Pairing of 33 active electrons in shells of a spherical metal cluster: quasi-spin bounds

Above seven frozen levels, the model keeps five levels (2d, 1h, 3s, 2f, 1i) at ε = 0, 0.5, 0.6, 2.6, 2.8 (in model units), with room for 5, 11, 1, 7, 13 time-reversed pairs. Of the 33 electrons, one in 1h stays unpaired (seniority 1), and its fixed energy 0.5 is left out. With p_j pairs in level j, and S₊ = Σ S_j₊ creating a pair in any state,
H = p₂ + 1.2 p₃ + 5.2 p₄ + 5.6 p₅ − G S₊S₋, G = 0.08.
Bound the lowest energy E in this sector.

Bounds are rounded outwards (lower ones down, upper ones up), and the terms that go into them to the safe side. Gaps come from the printed numbers, unless stated otherwise.

Blocking leaves Ω = 5, 10, 1, 7, 13 places for 16 pairs. The levels are quasi-spins 5/2, 5, 1/2, 7/2, 13/2, with S_j₊S_j₋ = p_j(Ω_j − p_j + 1). The Fermi sea p = (5, 10, 1, 0, 0) gives E ≤ 11.2 − 0.08·(5·1 + 10·1 + 1·1) = 9.92. The total quasi-spin is ≤ 18, so its Casimir gives S₊S₋ ≤ 16·21 = 336 and E ≥ 11.2 − 0.08·336 = −15.68. The state φ that attains 336 fills each level to 4/9, and has energy (4/9)·120.4 − 26.88 ≤ 26.632.

Schur complement. The state φ draws 16 of 36 places without replacement, so its energy variance is (16·20/35)·[608.4/36 − (120.4/36)²] ≤ 52.2487. Orthogonal to φ the quasi-spin is ≤ 17, so S₊S₋ ≤ 15·20 and H ≥ 11.2 − 0.08·300 = −12.8. With φ's energy rounded down, the lower root of (26.6311 − E)(−12.8 − E) = 52.2487 gives E ≥ −14.084.

Barta. No off-diagonal element of H is positive, so E is at least the least local energy Hψ/ψ of any ψ > 0. With the amplitude Π x_j^p_j on each placement of the 16 pairs, Hψ/ψ = Σ 2ε_j p_j − G[16 + (Σ p_j/x_j)(Σ (Ω_j − p_j) x_j)]. For x = 1, 1, 1, 0.27, 0.26, the five lowest of the 903 fillings p and the highest are
(0, 0, 0, 7, 9): 86.8 − 0.08·(16 + 60.54132·17.04) ≥ 2.990
(0, 0, 0, 6, 10): 87.2 − 0.08·(16 + 60.6838·17.05) ≥ 3.147
(5, 10, 1, 0, 0): 11.2 − 0.08·(16 + 16·5.27) ≥ 3.174
(0, 0, 0, 5, 11): 87.6 − 0.08·(16 + 60.8263·17.06) ≥ 3.304
(0, 0, 0, 4, 12): 88 − 0.08·(16 + 60.9687·17.07) ≥ 3.461
(0, 8, 1, 0, 7): 48.4 − 0.08·(16 + 35.9231·10.45) ≥ 17.088
So E ≥ 2.990.

Cauchy–Schwarz. Here the hole ordering S₊S₋ = S₋S₊ − 4 does better. With weights w = 0.112, 0.248, 0.034, 0.246, 0.36 of sum 1, S₋S₊ ≤ Σ S_j₋S_j₊/w_j, so H ≥ Σ f_j(p_j) + 0.32 with convex f_j:
f₁ = −(0.08/0.112)(p + 1)(5 − p), increments −2.143, −0.714, 0.714, 2.143, 3.571
f₂ = p − (0.08/0.248)(p + 1)(10 − p), increments −1.581, −0.935, −0.290, 0.355, …, 4.226
f₃ = 1.2 p − (0.08/0.034)(p + 1)(1 − p), increments 3.553
f₄ = 5.2 p − (0.08/0.246)(p + 1)(7 − p), increments 3.574, 4.224, 4.875, 5.525, 6.176, 6.826, 7.476
f₅ = 5.6 p − (0.08/0.36)(p + 1)(13 − p), increments 3.156, 3.600, 4.044, 4.489, …, 8.489
The 16 smallest increments end at 3.574 (next: 3.581) and give p = (5, 8, 1, 1, 1), so E ≥ 0 + 2.1935 + 1.2 + 1.2975 + 0.2666 + 0.32 ≥ 5.277.

Two-level pieces. Write H as a sum of four pieces, each with one step of the spectrum and a share of G, so that E is at least the sum of their minima. With q pairs above level k, a piece is tridiagonal in q, for two quasi-spins that Perron–Frobenius makes maximal.
k | piece | quasi-spins | q | lowest ≥
1 | 1 q − 0.00008 S₊S₋ | 5/2, 31/2 | 11 to 16 | 10.9811
2 | 0.2 q − 0.0036 S₊S₋ | 15/2, 21/2 | 1 to 16 | −0.0403
3 | 4 q − 0.07448 S₊S₋ | 8, 10 | 0 to 16 | −3.2018
4 | 0.4 q − 0.00184 S₊S₋ | 23/2, 13/2 | 0 to 13 | −0.2511
Piece 1 has diagonal (10.98112, 11.98016, 12.97952, 13.9792, 14.9792, 15.97952) and off-diagonal −0.00008·(√1200, √1976, √2268, √2040, √1280). Shifted by −10.9811, its pivots are 2.00×10⁻⁵, 0.615, 2.00, 3.00, 4.00, 5.0 > 0.
Summing all four, E ≥ 7.487.

The projected BCS state (S₁₊ + 0.74 S₂₊ + 0.68 S₃₊ + 0.082 S₄₊ + 0.072 S₅₊)¹⁶|blocked⟩/16! has a squared norm of about 0.00709, the t¹⁶ coefficient of (1 + t)⁵ (1 + 0.5476 t)¹⁰ (1 + 0.4624 t) (1 + 0.006724 t)⁷ (1 + 0.005184 t)¹³. It has ⟨p⟩ ≈ 4.73, 9.06, 0.890, 0.538, 0.780 and, from unrounded values, Σ 2ε_j⟨p_j⟩ ≤ 17.29368 and ⟨S₊S₋⟩ ≥ 109.71998, so E ≤ 17.29368 − 0.08·109.71998 ≤ 8.5161. Barta's least and greatest local energies Hψ/ψ for a converged ψ > 0 (903 components, 40 ms) give 8.3737 ≤ E ≤ 8.3738, with ⟨p⟩ ≈ 4.75, 9.11, 0.899, 0.501, 0.744. That upper bound is a gain of 1.5462 on the sea, of which this projected state misses 9.2%.

The column G = 0.08 gives the gap from each lower bound above to 8.3738, as a share of that gain. The other two use their own gains, and retuned, unrounded bounds.
method | G = 0.02 | G = 0.08 | G = 0.32 | time
Casimir | 19898% | 1556% | 58% | <1 ms
Schur | 21461% | 1452% | 43% | 1 ms
Barta | 1261% | 348% | 5.0% | 30 ms
Cauchy–Schwarz | 1294% | 200% | 33% | 70 ms
two-level pieces | 23% | 57% | 1.4% | 0.2 s